Ground-state bootstrap of a Kerr oscillator with two-photon driving

A bosonic mode a has, with no cut-off on the number of quanta,
  H = a†²a² + 2(a†² + a²) − 0.25(a†³a + a†a³).
Bound its lowest eigenvalue E₀ on both sides.

Bounds, including derived ones, are rounded outwards (lower ones down, upper ones up). Widths and growth factors come from the printed numbers, and keep two significant digits.

Means are taken in a ground state, averaged over a → −a and complex conjugation, so they are real. The equation of motion is
  [a, H] = −0.75a†²a + 2a†a² − 0.25a³ + 4a†
For y(m, n) = ⟨a†ᵐaⁿ⟩, stationarity is the recursion
  −0.25(m − 3n) y(m + 2, n) + 2(m − n) y(m + 1, n + 1) − 0.25(3m − n) y(m, n + 2) + 0.25n(3n − 19) y(m + 1, n − 1) + (m − n)(m + n − 1) y(m, n) − 0.25m(3m − 19) y(m − 1, n + 1) + 0.25n(n − 1)(n − 10) y(m, n − 2) − 0.25m(m − 1)(m − 10) y(m − 2, n) = 0
Some of its first cases, as ⟨[O, H]⟩ = 0, are
  O = a²: −0.5⟨a⁴⟩ + 4⟨a†a³⟩ − 1.5⟨a†²a²⟩ + 2⟨a²⟩ + 6.5⟨a†a⟩ + 4 = 0
  O = a†a³: 4⟨a†²a⁴⟩ − 2⟨a†³a³⟩ − 4⟨a⁴⟩ + 6⟨a†a³⟩ + 7.5⟨a†²a²⟩ + 10.5⟨a†a⟩ = 0
  O = a⁴: −⟨a⁶⟩ + 8⟨a†a⁵⟩ − 3⟨a†²a⁴⟩ + 12⟨a⁴⟩ + 7⟨a†a³⟩ + 18⟨a²⟩ = 0
  O = a†a⁵: −0.5⟨a†a⁷⟩ + 8⟨a†²a⁶⟩ − 3.5⟨a†³a⁵⟩ − 4⟨a⁶⟩ + 20⟨a†a⁵⟩ + 5⟨a†²a⁴⟩ + 25⟨a†a³⟩ = 0
No operator lowers the ground energy, so ⟨O†[H, O]⟩ ≥ 0:
  O = a: ⟨a†a³⟩ − 2⟨a†²a²⟩ − 4⟨a²⟩ ≥ 0
  O = a†: −⟨a†a³⟩ + 2⟨a†²a²⟩ + 2.5⟨a²⟩ + 4⟨a†a⟩ ≥ 0
  O = a†a: ⟨a†a³⟩ − 8⟨a²⟩ ≥ 0
  O = a²: 2⟨a†²a⁴⟩ − 4⟨a†³a³⟩ − 6.5⟨a†a³⟩ − 2⟨a†²a²⟩ − 4⟨a²⟩ ≥ 0
  O = a†²: −2⟨a†²a⁴⟩ + 4⟨a†³a³⟩ − 3.5⟨a†a³⟩ + 26⟨a†²a²⟩ + 8⟨a²⟩ + 32⟨a†a⟩ + 4 ≥ 0

For a short certificate, H equals −3.12 + Σ v†Gv, where the positive pivots of G's Gaussian elimination show that it is a sum of squares:
  v = (a², a†a, 1), G = [0.9314, −0.25, 1.62; −0.25, 0.0686, −0.4363; 1.62, −0.4363, 2.848], pivots ≈ 0.93, 0.0015, 0.029
    v†Gv = −0.25(a†³a + a†a³) + a†²a² + 1.62(a†² + a²) − 0.804a†a + 2.848
  v = (a, a†), G = [0.532, 0.38; 0.38, 0.272], pivots ≈ 0.53, 5.7×10⁻⁴
    v†Gv = 0.38(a†² + a²) + 0.804a†a + 0.272
So E₀ ≥ −3.12.

By themselves, squares O†O with O above degree 2 add nothing, since their leading terms can't cancel. They count in the rows that impose both ⟨O†O⟩ ≥ 0 and ⟨O†[H, O]⟩ ≥ 0. The table has the least and greatest ⟨H⟩ that the constraints allow, for all O up to a degree, from exactly checked semidefinite duals. The width between them is relative to 0.134, the best upper bound's gain over the best coherent state, whose energy is about −2.667.

constraints | free moments | lower | upper | width | seconds
squares only | 5 | −3.087 | none | — | 0.02
both, degree 2 | 6 | −3.087 | −1.606 | 11 | 0.02
both, degree 3 | 8 | −2.8063 | −2.670 | 1.0 | 0.05
both, degree 4 | 10 | −2.8011933 | −2.720 | 0.61 | 0.06
both, degree 5 | 12 | −2.801188988 | −2.801188985 | 2.2×10⁻⁸ | 0.1

A trial state with 70 oscillator states gives E₀ ≤ −2.801188987. With constraints left out at degree 4, each bound's distance from the opposite end of the best interval, [−2.801188988, −2.801188987], grows by the factor in brackets:

restriction | lower | upper
O above degree 2 only annihilates | −2.970 (×39000) | −1.606 (×15)
O above degree 2 has at most one creation operator | −2.853 (×12000) | −2.688 (×1.4)
⟨O†[H, O]⟩ ≥ 0 only to degree 3, stationarity kept | −2.8011933 (×1.0) | −2.720 (×1.0)
⟨O†O⟩ only to degree 3 | −2.8031 (×440) | −2.693 (×1.3)

With ⟨H⟩ at most the trial state's energy, the constraints bound other means, beside uncertified values.

mean of | certified at degree 4 | an optimum with squares only
a†a | [1.19448, 1.19451] | 1.04
a†²a² | [1.75702, 1.75704] | 2.29
a†² + a² | [−2.63979, −2.63977] | −2.92

The best coherent state, rounded to a = 1.2i, gives E₀ ≤ −2.649. On the Fock states |0⟩, |2⟩, |4⟩, |6⟩,
  H = [0, 2√2, 0, 0; 2√2, 2, 3√3, 0; 0, 3√3, 12, √30; 0, 0, √30, 30],
and the vector (1, −0.99, 0.37, −0.06) gives E₀ ≤ −2.80070. The ratio ⟨a†²a²⟩/⟨a†a⟩² is in [1.2313, 1.2315], so the quanta are bunched. The variance of a + a† is in [0.7491, 0.7493], below the vacuum's 1.